Raising a lower bound one three-body moment at a time: one C–H σ bond and one Ge–C σ bond of methylgermane with its C–Ge bond stretched to 4.80 Å

Methylgermane (CH₆Ge, SMILES C[GeH3]), with its C–Ge bond stretched from 1.96 to 4.80 Å. Bond lengths in Å: C–H3 1.09. We keep 4 electrons in 4 atom-centred combinations of RHF/def2-SVP orbitals, and freeze the other 40. They are 1 = sp(C→H3), 2 = s(H3), 3 = sp(C→Ge), 4 = sp(Ge→C).

Let a_p and b_p remove an up and a down electron from orbital p, and E_pq = a_p†a_q + b_p†b_q. Then H = Σ h_pq E_pq + ½ Σ (pq|rs) (E_pq E_rs − δ_qr E_ps) is defined by these rounded integrals, with h_pq = h_qp and (pq|rs) = (qp|rs) = (rs|pq). Any others are set to zero. That can drop small repulsion integrals, apart from their mean field, which we add to h. With that and the rounding, this H is only a model of the active space. Energies are in millihartree.
h11 = −1620, h22 = −1336, h33 = −1418, h44 = −734, h12 = −425, h13 = −54, h14 = 3, h23 = 33, h24 = 1, h34 = −9
(11|11) = 800, (11|22) = 498, (11|33) = 551, (11|44) = 132, (22|22) = 802, (22|33) = 347, (22|44) = 116, (33|33) = 551, (33|44) = 149, (44|44) = 378
(12|12) = 16, (13|13) = 54, (23|23) = 7, (34|34) = 3
(11|12) = 8, (11|13) = 4, (11|24) = −2, (11|34) = −15, (22|12) = 28, (22|13) = −4, (22|14) = 2, (22|23) = −27, (22|24) = −5, (22|34) = −3, (33|12) = −10, (33|13) = 15, (33|14) = −2, (33|23) = 12, (33|34) = −9, (44|13) = 5, (44|23) = 4, (44|34) = −2
(12|23) = −4, (13|14) = −4

E₀ is the lowest energy of this finite-basis H for N↑ = 2 up and N↓ = 2 down electrons. Write u_p = a_p†a_p and d_p = b_p†b_p for the occupations. ⟨H⟩ is linear in the moments, the expectation values of normal-ordered products, which make up the reduced density matrices (RDMs). As H is real, we can take the state to be real, so that a product and its adjoint have the same moment. We also average every state over exchanging up and down, so that ⟨d1⟩ = ⟨u1⟩ and so on. Minimizing ⟨H⟩ over all values of the moments that meet a chosen set of necessary conditions is a semidefinite program, and gives a lower bound (the variational 2-RDM method, or bootstrap).

The N-representability conditions that we impose are:
- Sum rules: ⟨(N↑ − 2)X⟩ = ⟨(N↓ − 2)X⟩ = 0, where X is 1, a_p†a_q or b_p†b_q.
- Products of occupations have the moments of some probability distribution over determinants. Any other moment has the box bounds ±0.5.
- The square O†O has ⟨O†O⟩ ≥ 0 for every real combination O of the operators in a chosen basis, so that their moment matrix ⟨A†B⟩ is positive semidefinite. It has a block for each way of changing N↑ and N↓, up to exchanging them: a†a (with b†b and 1), a†b, aa, ba, a†a†, a†b†, a and a†. Complete blocks give the P (pair), Q (hole pair) and G (particle–hole) conditions.

This H is small enough to diagonalize, so we do that first. To make a trial state, we take the main kets of the exact lowest state, and optimize and round their amplitudes. This trial state, which we don't normalize, gives an upper bound. In its kets, pq creates the singlet pair a_p†b_q† + a_q†b_p†, and pp creates a_p†b_p†.
ψ = 50|12 34⟩ + 46|11 34⟩ + 36|22 34⟩ + 10|11 44⟩ + 10|12 33⟩ + 9|11 33⟩ + 9|12 44⟩ + 8|22 33⟩ − 5|11 24⟩ + 5|22 44⟩ + 4|14 22⟩ + 3|13 24⟩
Its energy is U ≈ −4044.822, and its correlation energy, counted from the determinant of its most occupied natural orbitals, is 123. The orbitals hold 1.10, 0.90, 1.00 and 1.00 electrons. By the gap we mean U minus the lower bound, and by a gain or loss a rise or fall of the lower bound.

Let T be a product that moves one or two electrons, and let Π project on a pattern of occupations of some spin orbitals that T leaves alone, its spectators. The Cauchy–Schwarz inequality gives |⟨ΠT⟩| ≤ √(⟨ΠT†T⟩⟨ΠTT†⟩), which is the condition from a 2×2 moment matrix. For T = a1†a2, say, T†T = u2(1 − u1) and TT† = u1(1 − u2). So the right side has the probabilities of the determinants that ΠT acts on and leads to, and our distribution gives both. With one spectator for a T that moves two electrons, or two for a T that moves one, the left sides for all the patterns share a single new three-body moment z: the average of T times the spectators' occupations. Each confines z to an interval, and if the intervals don't meet, the minimizer is ruled out.

We start with these operators in the basis:
Complete blocks: aa, ba, a†a†, a†b†
The bound is then −4059.96.

At each step we add one three-body moment with its inequalities. A candidate's conflict is the highest lower end of its intervals minus the lowest upper end, which is never positive in a true state. We work it out for every new moment whose patterns can all occur. Where it is positive, we shortlist the moments with the largest conflicts, the best by a cheap score that uses ψ, and a few at random. We try each candidate by solving again, and keep the best. Those that we show or work through are picked afterwards: the winner, and a random sample of the others. Choices are made before rounding, and ties or very near ties are broken arbitrarily. Gains, losses and computed bounds follow from the rounded gaps, so a very small gain or loss shows as zero. Moments, matrix entries, weights and other diagnostics are each rounded from unrounded values, so they can disagree in the last digits, or show as zero when small. Numbers are computed in floating point unless they are called proved. Proved bounds are rounded outwards, and the windows between them come from the printed numbers, as do percentages. By the minimizer we mean the optimal moments, taken near their analytic centre if they aren't unique.

Step 1. The gap is 15.14. We try 18 candidates, and show 8.
The off-diagonal moments that lower the minimizer's energy most, relative to ψ, are ⟨d1a3†a4⟩ = 0.17 (0.11 in ψ; coefficient −60 in ⟨H⟩, counting every term with this moment), ⟨u1a3†a4⟩ = 0.19 (0.11 in ψ; coefficient −44 in ⟨H⟩), ⟨a3†a4⟩ = 0.29 (0.19 in ψ; coefficient −36 in ⟨H⟩) and ⟨d3a3†a4⟩ = 0.16 (0.10 in ψ; coefficient −36 in ⟨H⟩).
The minimizer's likeliest determinants, leaving out mirror images, have these probabilities (and in ψ): u1u3d2d4 0.16 (0.15), u1u4d2d3 0.14 (0.13), u1u3d1d4 0.11 (0.12), u2u3d2d3 0.053 (0.0038), u2u3d2d4 0.044 (0.076), u1u4d1d4 0.034 (0.0059), u1u2d1d2 0.0041 (0.0000).
(a) Take T = a3†a4 and z = ⟨d1d4T⟩. The minimizer has ⟨T⟩ = 0.287 (0.19 in ψ; coefficient −36 in ⟨H⟩), ⟨d1T⟩ = 0.171 (0.11 in ψ; coefficient −60 in ⟨H⟩) and ⟨d4T⟩ = 0.126 (0.09 in ψ; coefficient −8 in ⟨H⟩).
For d1 = 1 and d4 = 1, |z| ≤ √(0.0338 × 0.248) = 0.092.
For d1 = 1 and d4 = 0, |⟨d1T⟩ − z| ≤ √(0.27 × 0) = 0.000, so 0.171 ≤ z ≤ 0.171.
For d1 = 0 and d4 = 1, |⟨d4T⟩ − z| ≤ √(0 × 0.20) = 0.000, so 0.126 ≤ z ≤ 0.126.
For d1 = 0 and d4 = 0, |⟨T⟩ − ⟨d1T⟩ − ⟨d4T⟩ + z| ≤ √(0.186 × 0.0532) = 0.099, so −0.089 ≤ z ≤ 0.109.
The conflict is 0.079, and adding z gains 5.36.
(b) Take T = a1†b3†b4a2 and z = ⟨u3T⟩. The minimizer has ⟨T⟩ = 0.124 (0.08 in ψ; coefficient 0 in ⟨H⟩).
For u3 = 1, |z| ≤ √(0.19 × 0) = 0.000.
For u3 = 0, |⟨T⟩ − z| ≤ √(0 × 0.25) = 0.000, so 0.124 ≤ z ≤ 0.124.
The conflict is 0.124, and adding z gains 5.83.
Other candidates:
T | spectators | conflict | gain
a1†a2 | u3, d3 | 0.028 | 3.03
a1†a2 | u3, d4 | 0.028 | 3.08
a3†a4 | u1, d3 | 0.10 | 5.34
a3†a4 | d2, d4 | 0.078 | 5.32
a1†a3†a4a2 | d3 | 0.12 | 4.48
a1†a3†a4a2 | d4 | 0.12 | 4.60
We keep T = a1†b3†b4a2 with spectator u3.

Step 2. The gap is 9.31. We try 15 candidates, and show 10.
(a) Take T = a1†a3 and z = ⟨u4d1T⟩. The minimizer has ⟨T⟩ = 0.0176 (0.021 in ψ; coefficient −216 in ⟨H⟩), ⟨d1T⟩ = 0.0101 (0.0130 in ψ; coefficient 16 in ⟨H⟩) and ⟨u4T⟩ = −0.0051 (−0.001 in ψ; coefficient 20 in ⟨H⟩).
For u4 = 1 and d1 = 1, |z| ≤ √(0 × 0.13) = 0.0000.
For u4 = 1 and d1 = 0, |⟨u4T⟩ − z| ≤ √(0.000106 × 0.131) = 0.0037, so −0.0088 ≤ z ≤ −0.0014.
For u4 = 0 and d1 = 1, |⟨d1T⟩ − z| ≤ √(0.1307 × 0.00239) = 0.0177, so −0.0076 ≤ z ≤ 0.0278.
For u4 = 0 and d1 = 0, |⟨T⟩ − ⟨d1T⟩ − ⟨u4T⟩ + z| ≤ √(0.085 × 0) = 0.0000, so −0.0126 ≤ z ≤ −0.0126.
The conflict is 0.0126, and adding z gains 0.08.
(b) Take T = a3†a4 and z = ⟨d1d4T⟩. The minimizer has ⟨T⟩ = 0.213 (0.188 in ψ; coefficient −36 in ⟨H⟩), ⟨d1T⟩ = 0.137 (0.106 in ψ; coefficient −60 in ⟨H⟩) and ⟨d4T⟩ = 0.085 (0.089 in ψ; coefficient −8 in ⟨H⟩).
For d1 = 1 and d4 = 1, |z| ≤ √(0.0106 × 0.246) = 0.051.
For d1 = 1 and d4 = 0, |⟨d1T⟩ − z| ≤ √(0.289 × 0.0043) = 0.035, so 0.102 ≤ z ≤ 0.172.
For d1 = 0 and d4 = 1, |⟨d4T⟩ − z| ≤ √(0.0057 × 0.226) = 0.036, so 0.049 ≤ z ≤ 0.121.
For d1 = 0 and d4 = 0, |⟨T⟩ − ⟨d1T⟩ − ⟨d4T⟩ + z| ≤ √(0.185 × 0.0301) = 0.075, so −0.066 ≤ z ≤ 0.084.
The conflict is 0.051, and adding z gains 1.08.
Other candidates:
T | spectators | conflict | gain
a1†a2 | u4, d1 | 0.0019 | 0.06
a1†a3 | u2, d1 | 0.013 | 0.08
a3†a4 | u1, d3 | 0.075 | 1.74
a3†a4 | u1, d4 | 0.078 | 1.83
a3†a4 | u2, d3 | 0.075 | 1.74
a3†a4 | u2, d4 | 0.078 | 1.83
a3†a4 | d1, d3 | 0.047 | 0.99
a1†b2†b1a3 | u4 | 0.0046 | 0.00
We keep T = a3†a4 with spectators u1 and d4.

Step 3. The gap is 7.48. We try 17 candidates, and show 10.
Off the diagonal, the energy is lowered most by ⟨d1a3†a4⟩ = 0.130 (0.106 in ψ; coefficient −60 in ⟨H⟩), ⟨a1†b3†b1a3⟩ = −0.025 (−0.017 in ψ; coefficient 108 in ⟨H⟩), ⟨a2†a3⟩ = −0.031 (−0.026 in ψ; coefficient 132 in ⟨H⟩) and ⟨u1a3†a4⟩ = 0.121 (0.106 in ψ; coefficient −44 in ⟨H⟩).
(a) Take T = a1†a2 and z = ⟨d2d4T⟩. The minimizer has ⟨T⟩ = 0.4843 (0.4877 in ψ; coefficient −1700 in ⟨H⟩), ⟨d2T⟩ = 0.2118 (0.2143 in ψ; coefficient 112 in ⟨H⟩) and ⟨d4T⟩ = 0.2362 (0.241 in ψ; coefficient 0 in ⟨H⟩).
For d2 = 1 and d4 = 1, |z| ≤ √(0.06832 × 0.1733) = 0.1088.
For d2 = 1 and d4 = 0, |⟨d2T⟩ − z| ≤ √(0.07835 × 0.1287) = 0.1004, so 0.1114 ≤ z ≤ 0.3122.
For d2 = 0 and d4 = 1, |⟨d4T⟩ − z| ≤ √(0.1264 × 0.1307) = 0.1285, so 0.1077 ≤ z ≤ 0.3647.
For d2 = 0 and d4 = 0, |⟨T⟩ − ⟨d2T⟩ − ⟨d4T⟩ + z| ≤ √(0.1752 × 0.1160) = 0.1426, so −0.1789 ≤ z ≤ 0.1063.
The conflict is 0.0051, and adding z gains 1.23.
(b) Take T = a1†b3†b1a3 and z = ⟨u4T⟩. The minimizer has ⟨T⟩ = −0.025 (−0.017 in ψ; coefficient 108 in ⟨H⟩).
For u4 = 1, |z| ≤ √(0 × 0.12) = 0.000.
For u4 = 0, |⟨T⟩ − z| ≤ √(0.12 × 0) = 0.000, so −0.025 ≤ z ≤ −0.025.
The conflict is 0.025, and adding z gains 0.55.
Other candidates:
T | spectators | conflict | gain
a1†a2 | u3, d1 | 0.0060 | 0.37
a1†a2 | d1, d4 | 0.0050 | 1.01
a1†a3 | u2, d1 | 0.012 | 0.10
a1†b1†b2a2 | u4 | 0.00069 | 0.11
a1†b2†b1a2 | u4 | 0.0039 | 0.59
a2†b3†b2a3 | u1 | 0.031 | 0.54
a2†b3†b2a3 | u4 | 0.031 | 0.54
a1†b4†b2a4 | d1 | 0.0018 | 0.00
We keep T = a1†a2 with spectators d2 and d4.

Step 4. The gap is 6.25. We try 17 candidates, and show 6.
The minimizer's likeliest determinants, leaving out mirror images, have these probabilities (and in ψ): u1u3d2d4 0.15 (0.15), u1u4d2d3 0.14 (0.13), u1u3d1d4 0.11 (0.12), u2u3d2d4 0.067 (0.076), u2u3d2d3 0.016 (0.0038), u1u4d1d4 0.015 (0.0059), u1u3d1d3 0.0060 (0.0048).
(a) Take T = a1†a3 and z = ⟨u2d1T⟩. The minimizer has ⟨T⟩ = 0.0210 (0.0214 in ψ; coefficient −216 in ⟨H⟩), ⟨d1T⟩ = 0.0133 (0.01296 in ψ; coefficient 16 in ⟨H⟩) and ⟨u2T⟩ = 0.0227 (0.0223 in ψ; coefficient 0 in ⟨H⟩).
For u2 = 1 and d1 = 1, |z| ≤ √(0.1410 × 0.00235) = 0.0182.
For u2 = 1 and d1 = 0, |⟨u2T⟩ − z| ≤ √(0.083 × 0) = 0.0000, so 0.0227 ≤ z ≤ 0.0227.
For u2 = 0 and d1 = 1, |⟨d1T⟩ − z| ≤ √(0.000091 × 0.132) = 0.0035, so 0.0098 ≤ z ≤ 0.0168.
For u2 = 0 and d1 = 0, |⟨T⟩ − ⟨d1T⟩ − ⟨u2T⟩ + z| ≤ √(0 × 0.14) = 0.0000, so 0.0150 ≤ z ≤ 0.0150.
The conflict is 0.0077, and adding z gains 0.10.
(b) Take T = a2†a3 and z = ⟨u1d3T⟩. The minimizer has ⟨T⟩ = −0.0279 (−0.0260 in ψ; coefficient 132 in ⟨H⟩), ⟨u1T⟩ = −0.0252 (−0.02533 in ψ; coefficient 0 in ⟨H⟩) and ⟨d3T⟩ = −0.0020 (0.0000 in ψ; coefficient 48 in ⟨H⟩).
For u1 = 1 and d3 = 1, |z| ≤ √(0.0067 × 0) = 0.0000.
For u1 = 1 and d3 = 0, |⟨u1T⟩ − z| ≤ √(0.268 × 0.002347) = 0.0251, so −0.0503 ≤ z ≤ −0.0001.
For u1 = 0 and d3 = 1, |⟨d3T⟩ − z| ≤ √(0 × 0.22) = 0.0000, so −0.0020 ≤ z ≤ −0.0020.
For u1 = 0 and d3 = 0, |⟨T⟩ − ⟨u1T⟩ − ⟨d3T⟩ + z| ≤ √(0.000091 × 0.0036) = 0.0006, so 0.0001 ≤ z ≤ 0.0013.
The conflict is 0.0021, and adding z gains 0.01.
Other candidates:
T | spectators | conflict | gain
a1†a2 | u4, d3 | 0.0018 | 0.06
a1†b3†b1a3 | u2 | 0.035 | 1.14
a2†b3†b2a3 | u1 | 0.041 | 0.93
a1†b4†b1a4 | u3 | 0.034 | 0.06
We keep T = a1†b3†b1a3 with spectator u2.

Step 5. The gap is 5.11. We try 17 candidates, and show 10.
Off the diagonal, the energy is lowered most by ⟨d1a3†a4⟩ = 0.127 (0.106 in ψ; coefficient −60 in ⟨H⟩), ⟨a2†a3⟩ = −0.031 (−0.026 in ψ; coefficient 132 in ⟨H⟩), ⟨a3†a4⟩ = 0.205 (0.188 in ψ; coefficient −36 in ⟨H⟩) and ⟨u1a3†a4⟩ = 0.117 (0.106 in ψ; coefficient −44 in ⟨H⟩).
(a) Take T = a3†a4 and z = ⟨d1d4T⟩. The minimizer has ⟨T⟩ = 0.2054 (0.188 in ψ; coefficient −36 in ⟨H⟩), ⟨d1T⟩ = 0.1270 (0.106 in ψ; coefficient −60 in ⟨H⟩) and ⟨d4T⟩ = 0.0999 (0.089 in ψ; coefficient −8 in ⟨H⟩).
For d1 = 1 and d4 = 1, |z| ≤ √(0.02152 × 0.2494) = 0.0733.
For d1 = 1 and d4 = 0, |⟨d1T⟩ − z| ≤ √(0.2715 × 0.00654) = 0.0421, so 0.0849 ≤ z ≤ 0.1691.
For d1 = 0 and d4 = 1, |⟨d4T⟩ − z| ≤ √(0.00277 × 0.2232) = 0.0249, so 0.0750 ≤ z ≤ 0.1248.
For d1 = 0 and d4 = 0, |⟨T⟩ − ⟨d1T⟩ − ⟨d4T⟩ + z| ≤ √(0.2029 × 0.01898) = 0.0621, so −0.0406 ≤ z ≤ 0.0836.
The conflict is 0.0116, and adding z gains 0.20.
(b) Take T = a1†a3†a4a2 and z = ⟨d3T⟩. The minimizer has ⟨T⟩ = 0.098 (0.087 in ψ; coefficient 0 in ⟨H⟩).
For d3 = 1, |z| ≤ √(0.223 × 0.0065) = 0.038.
For d3 = 0, |⟨T⟩ − z| ≤ √(0.0028 × 0.27) = 0.027, so 0.071 ≤ z ≤ 0.125.
The conflict is 0.033, and adding z gains 0.10.
Other candidates:
T | spectators | conflict | gain
a1†a2 | u3, d2 | 0.0044 | 0.16
a1†a2 | u4, d2 | 0.0044 | 0.16
a1†a3 | u4, d2 | 0.0066 | 0.06
a3†a4 | d2, d4 | 0.011 | 0.19
a1†b3†b1a4 | u2 | 0.015 | 0.14
a1†b3†b1a4 | u3 | 0.015 | 0.14
a1†b3†b4a3 | u2 | 0.015 | 0.08
a1†b3†b4a3 | u4 | 0.015 | 0.08
We keep T = a3†a4 with spectators d1 and d4.

Step 6. The gap is 4.91. We try 19 candidates, and show 8.
(a) Take T = a1†a2 and z = ⟨u4d2T⟩. The minimizer has ⟨T⟩ = 0.4852 (0.4877 in ψ; coefficient −1700 in ⟨H⟩), ⟨u4T⟩ = 0.2383 (0.244 in ψ; coefficient 0 in ⟨H⟩) and ⟨d2T⟩ = 0.2130 (0.2143 in ψ; coefficient 112 in ⟨H⟩).
For u4 = 1 and d2 = 1, |z| ≤ √(0.06929 × 0.1406) = 0.0987.
For u4 = 1 and d2 = 0, |⟨u4T⟩ − z| ≤ √(0.1549 × 0.1360) = 0.1451, so 0.0932 ≤ z ≤ 0.3834.
For u4 = 0 and d2 = 1, |⟨d2T⟩ − z| ≤ √(0.08513 × 0.1548) = 0.1148, so 0.0982 ≤ z ≤ 0.3278.
For u4 = 0 and d2 = 0, |⟨T⟩ − ⟨u4T⟩ − ⟨d2T⟩ + z| ≤ √(0.1387 × 0.1175) = 0.1277, so −0.1616 ≤ z ≤ 0.0938.
The conflict is 0.0044, and adding z gains 0.17.
(b) Take T = a1†b3†b4a3 and z = ⟨u4T⟩. The minimizer has ⟨T⟩ = 0.0219 (0.000 in ψ; coefficient 0 in ⟨H⟩).
For u4 = 1, |z| ≤ √(0 × 0.25) = 0.0000.
For u4 = 0, |⟨T⟩ − z| ≤ √(0.206 × 0.000295) = 0.0078, so 0.0141 ≤ z ≤ 0.0297.
The conflict is 0.0141, and adding z gains 0.04.
Other candidates:
T | spectators | conflict | gain
a1†a2 | u3, d1 | 0.0045 | 0.17
a1†a2 | u3, d2 | 0.0044 | 0.17
a1†a3 | u2, d2 | 0.0045 | 0.03
a1†b3†b1a4 | d2 | 0.013 | 0.12
a1†b3†b1a4 | d4 | 0.013 | 0.12
a3†b3†b4a4 | u1 | 0.0058 | 0.40
We keep T = a3†b3†b4a4 with spectator u1.

Step 7. The gap is 4.51. We try 19 candidates, and show 7.
Off the diagonal, the energy is lowered most by ⟨d1a3†a4⟩ = 0.127 (0.106 in ψ; coefficient −60 in ⟨H⟩), ⟨u1a3†a4⟩ = 0.128 (0.106 in ψ; coefficient −44 in ⟨H⟩), ⟨a3†a4⟩ = 0.205 (0.188 in ψ; coefficient −36 in ⟨H⟩) and ⟨a2†a3⟩ = −0.031 (−0.026 in ψ; coefficient 132 in ⟨H⟩).
The minimizer's likeliest determinants, leaving out mirror images, have these probabilities (and in ψ): u1u3d2d4 0.16 (0.15), u1u4d2d3 0.14 (0.13), u1u3d1d4 0.11 (0.12), u2u3d2d4 0.070 (0.076), u1u4d1d4 0.024 (0.0059), u2u3d2d3 0.014 (0.0038), u1u3d1d3 0.0086 (0.0048).
(a) Take T = a1†a2 and z = ⟨u3d1T⟩. The minimizer has ⟨T⟩ = 0.4853 (0.4877 in ψ; coefficient −1700 in ⟨H⟩), ⟨d1T⟩ = 0.2732 (0.2747 in ψ; coefficient 32 in ⟨H⟩) and ⟨u3T⟩ = 0.2460 (0.2434 in ψ; coefficient −40 in ⟨H⟩).
For u3 = 1 and d1 = 1, |z| ≤ √(0.1352 × 0.1193) = 0.1270.
For u3 = 1 and d1 = 0, |⟨u3T⟩ − z| ≤ √(0.08381 × 0.1569) = 0.1147, so 0.1313 ≤ z ≤ 0.3607.
For u3 = 0 and d1 = 1, |⟨d1T⟩ − z| ≤ √(0.1581 × 0.1364) = 0.1468, so 0.1264 ≤ z ≤ 0.4200.
For u3 = 0 and d1 = 0, |⟨T⟩ − ⟨d1T⟩ − ⟨u3T⟩ + z| ≤ √(0.07090 × 0.1362) = 0.0983, so −0.0644 ≤ z ≤ 0.1322.
The conflict is 0.0043, and adding z gains 0.16.
(b) Take T = a1†b3†b4a3 and z = ⟨u4T⟩. The minimizer has ⟨T⟩ = 0.0142 (0.000 in ψ; coefficient 0 in ⟨H⟩).
For u4 = 1, |z| ≤ √(0 × 0.25) = 0.0000.
For u4 = 0, |⟨T⟩ − z| ≤ √(0.205 × 0.000178) = 0.0060, so 0.0082 ≤ z ≤ 0.0202.
The conflict is 0.0082, and adding z gains 0.02.
Other candidates:
T | spectators | conflict | gain
a1†a2 | u3, d2 | 0.0042 | 0.16
a1†a3 | u2, d3 | 0.0061 | 0.05
a1†a3 | u4, d2 | 0.0053 | 0.06
a1†a3 | u4, d3 | 0.0061 | 0.05
a2†b3†b2a4 | d1 | 0.014 | 0.10
We keep T = a1†a2 with spectators u3 and d1.

Step 8. The gap is 4.35. We try 17 candidates, and show 9.
(a) Take T = a1†a3†a4a2 and z = ⟨d4T⟩. The minimizer has ⟨T⟩ = 0.092 (0.087 in ψ; coefficient 0 in ⟨H⟩).
For d4 = 1, |z| ≤ √(0.00255 × 0.27) = 0.026.
For d4 = 0, |⟨T⟩ − z| ≤ √(0.226 × 0.0086) = 0.044, so 0.048 ≤ z ≤ 0.136.
The conflict is 0.022, and adding z gains 0.02.
(b) Take T = a1†b3†b1a4 and z = ⟨d2T⟩. The minimizer has ⟨T⟩ = 0.0147 (0.000 in ψ; coefficient −16 in ⟨H⟩).
For d2 = 1, |z| ≤ √(0.00062 × 0.00015) = 0.0003.
For d2 = 0, |⟨T⟩ − z| ≤ √(0.0018 × 0.00062) = 0.0011, so 0.0136 ≤ z ≤ 0.0158.
The conflict is 0.0133, and adding z gains 0.11.
Other candidates:
T | spectators | conflict | gain
a1†a3 | u2, d4 | 0.0030 | 0.03
a1†a3 | u4, d2 | 0.0057 | 0.07
a2†a3 | u1, d2 | 0.0042 | 0.07
a2†b2†b3a3 | u1 | 0.00070 | 0.01
a1†b3†b1a4 | u2 | 0.014 | 0.10
a1†b3†b1a4 | u3 | 0.014 | 0.10
a2†b3†b2a4 | d4 | 0.014 | 0.10
We keep T = a1†b3†b1a4 with spectator d2.

Step 9. The gap is 4.24. We try 19 candidates, and show 9.
Off the diagonal, the energy is lowered most by ⟨d1a3†a4⟩ = 0.127 (0.106 in ψ; coefficient −60 in ⟨H⟩), ⟨u1a3†a4⟩ = 0.128 (0.106 in ψ; coefficient −44 in ⟨H⟩), ⟨a2†a3⟩ = −0.031 (−0.026 in ψ; coefficient 132 in ⟨H⟩) and ⟨a3†a4⟩ = 0.205 (0.188 in ψ; coefficient −36 in ⟨H⟩).
(a) Take T = a1†a3 and z = ⟨u4d4T⟩. The minimizer has ⟨T⟩ = 0.0232 (0.0214 in ψ; coefficient −216 in ⟨H⟩), ⟨u4T⟩ = −0.0013 (−0.0009 in ψ; coefficient 20 in ⟨H⟩) and ⟨d4T⟩ = 0.0264 (0.022 in ψ; coefficient 20 in ⟨H⟩).
For u4 = 1 and d4 = 1, |z| ≤ √(0 × 0.025) = 0.0000.
For u4 = 1 and d4 = 0, |⟨u4T⟩ − z| ≤ √(0.000618 × 0.248) = 0.0124, so −0.0137 ≤ z ≤ 0.0111.
For u4 = 0 and d4 = 1, |⟨d4T⟩ − z| ≤ √(0.2054 × 0.00261) = 0.0232, so 0.0032 ≤ z ≤ 0.0496.
For u4 = 0 and d4 = 0, |⟨T⟩ − ⟨u4T⟩ − ⟨d4T⟩ + z| ≤ √(0.0140 × 0.00021) = 0.0017, so 0.0002 ≤ z ≤ 0.0036.
The conflict is 0.0032, and adding z gains 0.03.
(b) Take T = a1†b3†b2a2 and z = ⟨d1T⟩. The minimizer has ⟨T⟩ = −0.0120 (−0.0108 in ψ; coefficient −16 in ⟨H⟩).
For d1 = 1, |z| ≤ √(0.000213 × 0.120) = 0.0051.
For d1 = 0, |⟨T⟩ − z| ≤ √(0.071 × 0) = 0.0000, so −0.0120 ≤ z ≤ −0.0120.
The conflict is 0.0069, and adding z gains 0.07.
Other candidates:
T | spectators | conflict | gain
a1†a3 | u2, d2 | 0.0051 | 0.04
a2†a3 | u1, d2 | 0.0035 | 0.05
a1†a3†a4a2 | d3 | 0.020 | 0.00
a1†a3†a4a2 | d4 | 0.020 | 0.00
a1†b3†b2a4 | u2 | 0.0061 | 0.01
a1†b3†b4a3 | u4 | 0.013 | 0.02
a2†b3†b2a4 | d4 | 0.0012 | 0.00
We keep T = a1†b3†b2a2 with spectator d1.

Step 10. The gap is 4.17. We try 15 candidates, and show 7.
The minimizer's likeliest determinants, leaving out mirror images, have these probabilities (and in ψ): u1u3d2d4 0.15 (0.15), u1u4d2d3 0.14 (0.13), u1u3d1d4 0.11 (0.12), u2u3d2d4 0.071 (0.076), u1u4d1d4 0.022 (0.0059), u2u3d2d3 0.013 (0.0038), u1u3d1d3 0.0091 (0.0048).
Take T = a1†b2†b3a4 and z = ⟨d1T⟩. The minimizer has ⟨T⟩ = 0.0078 (0.000 in ψ; coefficient 0 in ⟨H⟩).
For d1 = 1, |z| ≤ √(0.15 × 0) = 0.0000.
For d1 = 0, |⟨T⟩ − z| ≤ √(0 × 0.15) = 0.0000, so 0.0078 ≤ z ≤ 0.0078.
The conflict is 0.0078, and adding z gains 0.04.
Other candidates:
T | spectators | conflict | gain
a1†a3 | u2, d3 | 0.0029 | 0.03
a1†a3 | u2, d4 | 0.0016 | 0.02
a1†a3 | u4, d3 | 0.0029 | 0.03
a2†a3 | d2, d3 | 0.010 | 0.01
a1†a3†a4a2 | d3 | 0.023 | 0.01
a2†b3†b2a3 | u4 | 0.0016 | 0.01
We keep T = a1†b2†b3a4 with spectator d1.

With 10 three-body moments, the bound is −4048.95 and the gap is 4.13. We stop here, because our limited search finds no candidate that gains much, though a wider one might. This is what each of the earlier moments is now worth:
T | spectators | gain when added | loss if removed now
a1†b3†b4a2 | u3 | 5.83 | 0.65
a3†a4 | u1, d4 | 1.83 | 1.01
a1†a2 | d2, d4 | 1.23 | 1.60
a1†b3†b1a3 | u2 | 1.14 | 1.41
a3†a4 | d1, d4 | 0.20 | 0.09
a3†b3†b4a4 | u1 | 0.40 | 0.43
a1†a2 | u3, d1 | 0.16 | 0.16
a1†b3†b1a4 | d2 | 0.11 | 0.08
a1†b3†b2a2 | d1 | 0.07 | 0.08
Adding all the 230 other such moments whose patterns can all occur would leave a gap of 3.84.
For comparison, complete P, Q and G conditions with our distribution over determinants but none of these inequalities would leave a gap of 1.914. Adding the T1 and T2 conditions as well, ⟨O†O + OO†⟩ ≥ 0 for every cubic O, would leave 0.385.

The sum-of-squares certificate for the conditions that we chose, rounded to rational numbers and verified in exact arithmetic, proves E₀ ≥ −4048.96.

With the trial state, we have proved −4048.96 ≤ E₀ ≤ −4044.82, a window of 4.14, or 3.4% of ψ's correlation energy. Our earlier diagonalization gave E₀ ≈ −4045.21, so the lower bound is off by 3.75 and the upper by 0.39.